Seven neutrons in the 0k17/2 shell with a Gaussian force: bounds on the lowest I = 65/2 level

Seven neutrons occupy one j = 17/2 orbit, a finite basis of 18 states. In MeV,
H = −2 n₀ − 1.55 n₂ − 0.92 n₄ − 0.47 n₆ − 0.19 n₈ + 0.02 n₁₀ + 0.22 n₁₂ + 0.48 n₁₄ + n₁₆,
where n_J counts the pairs of angular momentum J = 0, 2, …, 16. The pair energies come, scaled and rounded, from an attraction ∝ exp(−r²/μ²) in even partial waves, and a repulsion half as strong in odd ones, with μ = 1.5 in units of the oscillator length. Bound E, the lowest of the four levels with total spin I = 65/2.

Bounds are rounded outwards (lower ones down, upper ones up), and the certificate's collected terms down. Gaps and percentages come from the printed numbers.

⟨H⟩ depends only on the mean n_J ≥ 0, so minimizing it under any conditions that every state obeys bounds E from below. There are 7·6/2 = 21 pairs, so E ≥ 21·(−2) = −42. Written as a sum over pairs, I² fixes X = 6 n₂ + 20 n₄ + 42 n₆ + 72 n₈ + 110 n₁₀ + 156 n₁₂ + 210 n₁₄ + 272 n₁₆ at I(I + 1) + 7·5·j(j + 1) = 4355/4 + 11305/4 = 3915. These sum rules give 1.18, at n₀ ≈ 6.61 and n₁₆ ≈ 14.39.

The square of the rank-k multipole operator (k = 2, …, 17) can't be negative. Recoupled into pairs, it is G_k = 7 + 2 Σ R_k(J) n_J ≥ 0, with R_k(J) = −18{17/2 17/2 J; 17/2 17/2 k} (a 6j symbol). With v particles unpaired (the seniority), the quasi-spin Casimir gives n₀ = (7 − v)(13 − v)/36. The levels divide into 1 with v = 5 and 3 with v = 7, so n₀ ≤ 4/9.

Of these 17 inequalities the minimum violates nine. Each step imposes the violated one that raises the bound most. Only the closest runners-up are named, and bounds come from the unrounded minima.
1. G₃ = 7 − (9044 n₀ + 7091 n₂ + 3241 n₄ − 994 n₆ − 3766 n₈ − 3595 n₁₀ − 329 n₁₂ + 3640 n₁₄ + 1904 n₁₆)/4522 is −12.3 there. Imposing G₃ ≥ 0 gives E ≥ 5.77, at n₀ ≈ 3.22, n₁₀ ≈ 5.69 and n₁₆ ≈ 12.09. In its place, G₇ (which was −13) would give 4.13, n₀ ≤ 4/9 would give 3.59 and G₁₇ (which was −6.2) would give 3.41.
2. G₅ ≈ 7 − 2 n₀ − 0.983 n₂ + 0.4206 n₄ + 0.8345 n₆ + 0.0042 n₈ − 0.7209 n₁₀ − 0.0181 n₁₂ + 0.707 n₁₄ − 0.9303 n₁₆ is −14.8 there. Imposing G₅ ≥ 0 gives E ≥ 6.90, at n₀ ≈ 1.48, n₁₂ ≈ 10.57, n₁₄ ≈ 2.73 and n₁₆ ≈ 6.22. In its place, n₀ ≤ 4/9 would give 6.52, G₇ (which was −1.7) would give 6.07 and G₁₃ (which was −3.4) would give 6.05.
3. Imposing n₀ ≤ 4/9 gives E ≥ 7.12, at n₀ = 4/9, n₂ ≈ 1.34, n₁₂ ≈ 10.11, n₁₄ ≈ 2.36 and n₁₆ ≈ 6.75. In its place, G₁₁ (which was −3.8) would give 7.00.
4. G₆ ≈ 7 + 2 n₀ + 0.6347 n₂ − 0.7703 n₄ − 0.4437 n₆ + 0.6201 n₈ + 0.2212 n₁₀ − 0.6705 n₁₂ + 0.518 n₁₄ − 0.7248 n₁₆ is −1.7 there. Imposing G₆ ≥ 0 gives E ≥ 7.16, at n₀ = 4/9, n₂ ≈ 1.325, n₁₀ ≈ 0.8862, n₁₂ ≈ 8.492, n₁₄ ≈ 3.145 and n₁₆ ≈ 6.707. In its place, G₁₁ (which was −0.15) would give 7.13.
Now all 17 hold. For a certificate, subtract the conditions with rounded multipliers, collect terms, and give all 21 pairs the lowest coefficient:
H ≥ H − 0.2912 G₃ − 0.05574 G₅ − 0.2412 (4/9 − n₀) − 0.01766 G₆ − 0.00841 (X − 3915)
≥ 30.2657 − 1.1003 n₀ − 1.1003 n₂ − 0.8894 n₄ − 0.9260 n₆ − 1.0493 n₈ − 1.1004 n₁₀ − 1.1003 n₁₂ − 1.1003 n₁₄ − 1.1003 n₁₆
≥ 30.2657 − 21·1.1004 ≥ 7.15. The unrounded certificate, which isn't printed, proves the stronger 7.16.
Leaving out one group at a time, the linear program falls to 3.59 without the odd-rank G_k, to 7.00 without seniority and to 7.13 without the even-rank G_k.

Trial states in this sector bound E from above. The one of seniority 5, with n_J ≈ 0.44, 0.46, 0.43, 0.67, 1.21, 2.10, 3.34, 5.16, 7.18, gives E ≤ 7.89. One of greatest G₂, with n_J ≈ 0.24, 0.31, 0.73, 1.01, 1.44, 1.89, 2.96, 4.73, 7.68, gives E ≤ 8.25. The best I = 65/2 vector in 11 determinants (6 ms), with n_J ≈ 0.44, 0.51, 0.36, 0.58, 1.24, 2.17, 3.39, 5.27, 7.05, gives E ≤ 7.87. The best vector's excess of 0.72 MeV over 7.15 comes from the certificate's terms (multiplier times value in the unrounded state), led by 0.2912·0.994 for G₃ (40%), 0.1744·0.580 for n₆ (14%), 0.05574·1.81 for G₅ (14%), 0.211·0.364 for n₄ (11%) and 0.01766·4.25 for G₆ (10%). The other 11% is rounding and smaller terms.

For O of the form a†a†a† (T1) or a†a†a (T2), the three-body terms of O†O + OO† ≥ 0 cancel, which leaves 46 matrix conditions on the n_J, of size ≤ 9. Step 4 violates 19, above all T2 at rank 7/2. That one implies 52 n₀ − 7 n₂ + 26 n₄ + 22 n₆ + 89 n₈ + 16 n₁₀ − 33 n₁₂ + 42 n₁₄ − 26 n₁₆ ≥ 0, where step 4 has −295, and this cut alone gives 7.24. With all 46, a minimum (uncertified) has n_J ≈ 0.44, 0.71, 0.05, 0.10, 0.91, 2.50, 4.47, 5.61, 6.21.
conditions | E ≥ | gap | time
sum rules | 1.18 | 223% | <1 ms
linear program | 7.16 | 24% | 2 ms
+ T1 | 7.26 | 20% | 30 ms
+ T2 | 7.68 | 6.3% | 70 ms
Gaps to the upper bound are shares of the 3 MeV spread of the pair energies. So 7.68 ≤ E ≤ 7.87 MeV, with the lower bound from the T2 row, whose own certificate isn't printed.

Nearby spins have these numbers of levels, two lower bounds and upper bound.
I | levels | linear program | + T1, T2 | E ≤
57/2 | 10 | 5.07 | 5.64 | 6.30
59/2 | 7 | 5.57 | 6.13 | 6.78
61/2 | 6 | 6.08 | 6.63 | 7.06
63/2 | 4 | 6.73 | 7.36 | 7.85
65/2 | 4 | 7.16 | 7.68 | 7.87
67/2 | 2 | 7.83 | 8.45 | 9.06
69/2 | 2 | 8.41 | 9.01 | 9.17
71/2 | 1 | 9.00 | 9.60 | 10.30
A further trial vector, of unrestricted spin, puts the ground state at or below −0.65. Run on all 38 possible spins, listed or not, the linear program leaves I ≤ 25/2 for it, the least bound among the rest being −0.44 at I = 27/2. Adding T1 and T2 leaves I ≤ 19/2, the least bound among the rest being −0.50 at I = 21/2.